Weighted cluster bounds for the Hubbard model of polypentalene ladder

An infinite chain of C3H units is modelled by one π orbital on each of the sites A, B, C (carbon). Each cell's bonds, with the far end's cell offset in brackets, are of three types:
  α: A–C, C–B(1), with t = 2.4
  β: B–A(1), with t = 2.4
  γ: A–B, with t = 2.2
Coordination numbers are 3 for A and B, and 2 for C.

  H = −Σ_bonds t T_ij + Σ_sites (U/2) q_i²,

with T_ij = Σ_σ (c†_iσ c_jσ + h.c.) and q_i = n_i − 1. Here U = 5. Energies are in eV. There is n = 1 electron per site, and e is the ground-state energy per site. How well do clusters of 2 to 8 sites, and stars, bound e from below?

Bounds are rounded outwards (lower ones down, upper ones up), and levels are rounded down unless marked “about”. Unless stated otherwise, gaps and percentages come from the printed numbers.

Single bonds. Sharing each site's terms equally among its bonds writes H as a sum of two-site operators h.
  α, 2 per cell (1 = A, 2 = C): h = −2.4 T_12 + (5/6) q_1² + 1.25 q_2². With N = 0 to 4 electrons the lowest levels are 25/12, −1.3674, −3.8701, −1.3674 and 25/12.
  β, 1 per cell (1 = B, 2 = A): h = −2.4 T_12 + (5/6)(q_1² + q_2²). The levels are 5/3, −47/30, −4.0385, −47/30 and 5/3.
  γ, 1 per cell (1 = A, 2 = B): h = −2.2 T_12 + (5/6)(q_1² + q_2²). The levels are 5/3, −41/30, −3.6449, −41/30 and 5/3.
The minima add, so e ≥ [2 × (−3.8701) − 4.0385 − 3.6449]/3 = −5.1412.

Stars. Give each site its own terms and half of each of its bonds. Its neighbours then enter through a single orbital 2, with hopping ½√(Σt²).
  A and B: Σt² = 2 × 2.4² + 2.2², so h = −√4.09 T_12 + 2.5 q_1², with lowest levels 2.5, 1.25 − 0.05√2261 ≥ −1.1275, −2.9835, 1.25 − 0.05√2261 ≥ −1.1275 and 2.5 for N = 0 to 4.
  C: Σt² = 2 × 2.4², so h = −√2.88 T_12 + 2.5 q_1², with lowest levels 2.5, 1.25 − 0.05√1777 ≥ −0.8578, −2.3670, 1.25 − 0.05√1777 ≥ −0.8578 and 2.5 for N = 0 to 4.
So e ≥ [2 × (−2.9835) − 2.3670]/3 = −2.7780.

Upper bounds come from trial states. Uncorrelated sites, filled at random so as to minimize just the on-site terms, have energy 0. A Hartree–Fock state in a quadrupled cell (local spins up to 0.08, hardly any net spin) gives e ≤ −2.0963. Matrix-product states of bond dimension 16, 40 and 100 give e ≤ −2.0902, −2.1936 and −2.2301. A gap is the distance from a lower bound to −2.2301, relative to the energy 2.2301 gained over the uncorrelated sites.

Anderson's clusters. Averaging a ground state over the lattice's symmetries keeps its energy and gives equivalent terms equal means. The equivalent sites are A ~ B. So if a cluster operator h has the same total coefficient, for each type of term, as one cell of H − μ Σ q_i, then 3e = ⟨h⟩, which is at least the lowest level λ of h over all sectors of particle number and Sᶻ. Each bound has its own best μ, and a cluster's means refer to a mixture of the lowest states of h with the right density. Several clusters (I, II, …) may share h, and then their λ add. In equal sharing, each of them counts once for every symmetric copy that it has per cell. The table gives the lower bound on e when each total is shared equally, and when the shares are optimized. Sites are named by position, so B1 is site B of cell 1.
row | sites | shape | bonds | largest sector | equal weights | optimized | gap | seconds
(a) | B0 A1 C1; A0 B0 C0 | path; path | 1α 1β; 1α 1γ | 9 | −3.4991 | −3.3963 | 52% | 0.1
(b) | A0 B0 C0 A1 | path | 1α 1β 1γ | 36 | −3.9242 | −3.9130 | 75% | <0.1
(c) | B0 A1 B1 C1 | star | 1α 1β 1γ | 36 | −3.1293 | −2.8225 | 27% | 0.1
(d) | A0 B0 C0 A1 B1 | 5-ring | 2α 1β 2γ | 100 | −3.0405 | −3.0117 | 35% | 0.1
(e) | A0 C0 A1 B1 A2 | tree | 2α 1β 1γ | 100 | −3.1010 | −2.7166 | 22% | 0.2
(f) | A0 B0 C0 A1 B1 C1 | 5-ring, one dangling site | 3α 1β 2γ | 400 | −2.8346 | −2.6558 | 19% | 0.7
(g) | B0 C0 A1 B1 C1 A2 | tree | 2α 2β 1γ | 400 | −3.0249 | −2.7926 | 25% | 0.3
(h) | C0 A1 B1 C1 A2 B2 C2 | 5-ring, two dangling sites | 4α 1β 2γ | 1225 | −2.6701 | −2.6076 | 17% | 1
(i) | A0 B0 C0 A1 B1 C1 A2 B2 | two 5-rings | 4α 2β 3γ | 4900 | −2.6884 | −2.5006 | 12% | 10
With equal weights (b) and (i) each lose to some smaller cluster. Optimized, (f) with 6 sites beats every equal-weight row. At equal size, optimized (e) beats (d) despite having fewer bonds.

Number the sites as listed, from 1. Row (a) has bonds α 23, β 12 in I and α 13, γ 12 in II. Its optimized weights, at μ = 0, round to
  h on I = −2.5 T_23 − 2.4 T_12 − 0.77 q_1² + 3.38 q_2² + 1.3 q_3².
  h on II = −2.3 T_13 − 2.2 T_12 + 3.09 q_1² − 0.7 q_2² + 1.2 q_3².
With 0, 1, 2, … electrons the lowest levels are about 3.91, −1.78, −5.312, −5.311, −5.312, −1.78, 3.91 on I; 3.59, −1.63, −4.878, −4.878, −4.878, −1.63, 3.59 on II. The proved minima give e ≥ [−5.3120 − 4.8776]/3 ≥ −3.3966. A separate certificate, not shown, has less rounded coefficients, and its own minima over all particle numbers give −3.3963.

Row (e) has bonds α 12 24, β 45, γ 34. Its optimized weights, at μ = 0, round to
  h = −0.8 T_12 − 4 T_24 − 2.4 T_45 − 2.2 T_34 + 0.1 q_1² − 0.04 q_3² + 4.88 q_4² + 0.06 q_5² + 2.5 q_2².
The levels are about 7.50, −1.21, −6.95, −7.66, −8.149, −8.150, −8.149, −7.66, −6.95, −1.21, 7.50. The proved minimum gives e ≥ −8.1496/3 ≥ −2.7166.

Row (f) has bonds α 13 35 46, β 24, γ 12 45. Its optimized weights, at μ = −0.17, round to
  h = −1.23 T_13 − 1.19 T_35 − 2.38 T_46 − 2.4 T_24 − 0.41 T_12 − 1.79 T_45 + 0.25 q_1² + 0.39 q_2² + 4.11 q_4² + 0.25 q_5² + 1.91 q_3² + 0.59 q_6² + 0.1 q_1 + 0.34 q_2 − 0.22 q_4 + 0.12 q_5 + 0.45 q_3 − 0.28 q_6.
The levels are about 6.99, 0.30, −3.77, −6.18, −7.60, −7.87, −7.968, −7.91, −7.54, −5.58, −2.44, 1.61, 8.01. The proved minimum gives e ≥ −7.9684/3 ≥ −2.6562. A separate certificate with less rounded coefficients gives −2.6558.

Row (h) has bonds α 13 24 46 57, β 35, γ 23 56. In its certificate, at μ = −0.13, h is the sum over rows of the coefficient times the average of the operators.
operators | equal share | mean at equal shares (uncertified) | optimized coefficient, rounded
T_ij on α bonds, total −4.8:
  T_13, T_57 | 1/2 | 1.25 | −2.33
  T_24, T_46 | 1/2 | 1.28 | −2.47
q_i² on A and B, total 5:
  q_2², q_6² | 1/2 | 0.29 | 0.58
  q_3², q_5² | 1/2 | 0.41 | 4.42
q_i² on C, total 2.5:
  q_1², q_7² | 2/3 | 0.29 | 0.75
  q_4² | 1/3 | 0.38 | 1.75
q_i on A and B, total 0.26:
  q_2, q_6 | 1/2 | −0.001 | 0.5
  q_3, q_5 | 1/2 | 0.001 | −0.24
q_i on C, total 0.13:
  q_1, q_7 | 2/3 | −0.03 | −0.35
  q_4 | 1/3 | 0.05 | 0.48
The terms that leave no choice add −2.4 T_35 − 2.2(T_23 + T_56)/2.
The levels are about 7.11, 1.82, −2.23, −4.49, −5.80, −6.89, −7.824, −7.822, −7.65, −7.23, −6.60, −4.27, −0.89, 2.85, 7.89. The proved minimum gives e ≥ −7.8244/3 ≥ −2.6082. A separate certificate with less rounded coefficients gives −2.6076. Equal weights let ⟨q_3²⟩ exceed ⟨q_2²⟩ by 0.12, and the optimum brings both to about 0.37.

Reweighting (h) gains 0.0625, or 14% of its gap at equal weights. By the unrounded bounds of separate runs, reweighting only q_i² gives 81% of that gain, only q_i gives 6% and only T_ij gives under 1%. Reweighting all but q_i² gives 6%, all but q_i gives 81% and all but T_ij gives over 99%.

The gap 0.3775 of (h) splits among the terms of H by the difference of their uncertified means:
term | coefficient per site | mean in the bound | in the best trial state | part of the gap
T_ij on α bonds | −1.6 | 1.2867 | 1.1390 | 0.236
T_ij on β bonds | −0.8 | 1.1820 | 0.9737 | 0.167
T_ij on γ bonds | −11/15 | 0.7199 | 0.7560 | −0.026
q_i² on A and B | 5/3 | 0.3746 | 0.3782 | 0.006
q_i² on C | 5/6 | 0.3604 | 0.3543 | −0.005

Result: −2.5006 ≤ e ≤ −2.2301 eV, a gap of 12%. The lower bound comes from row (i), by a separate certificate that is not shown. The best mean-field energy found, −2.0963, is too high by 0.1338 to 0.4043.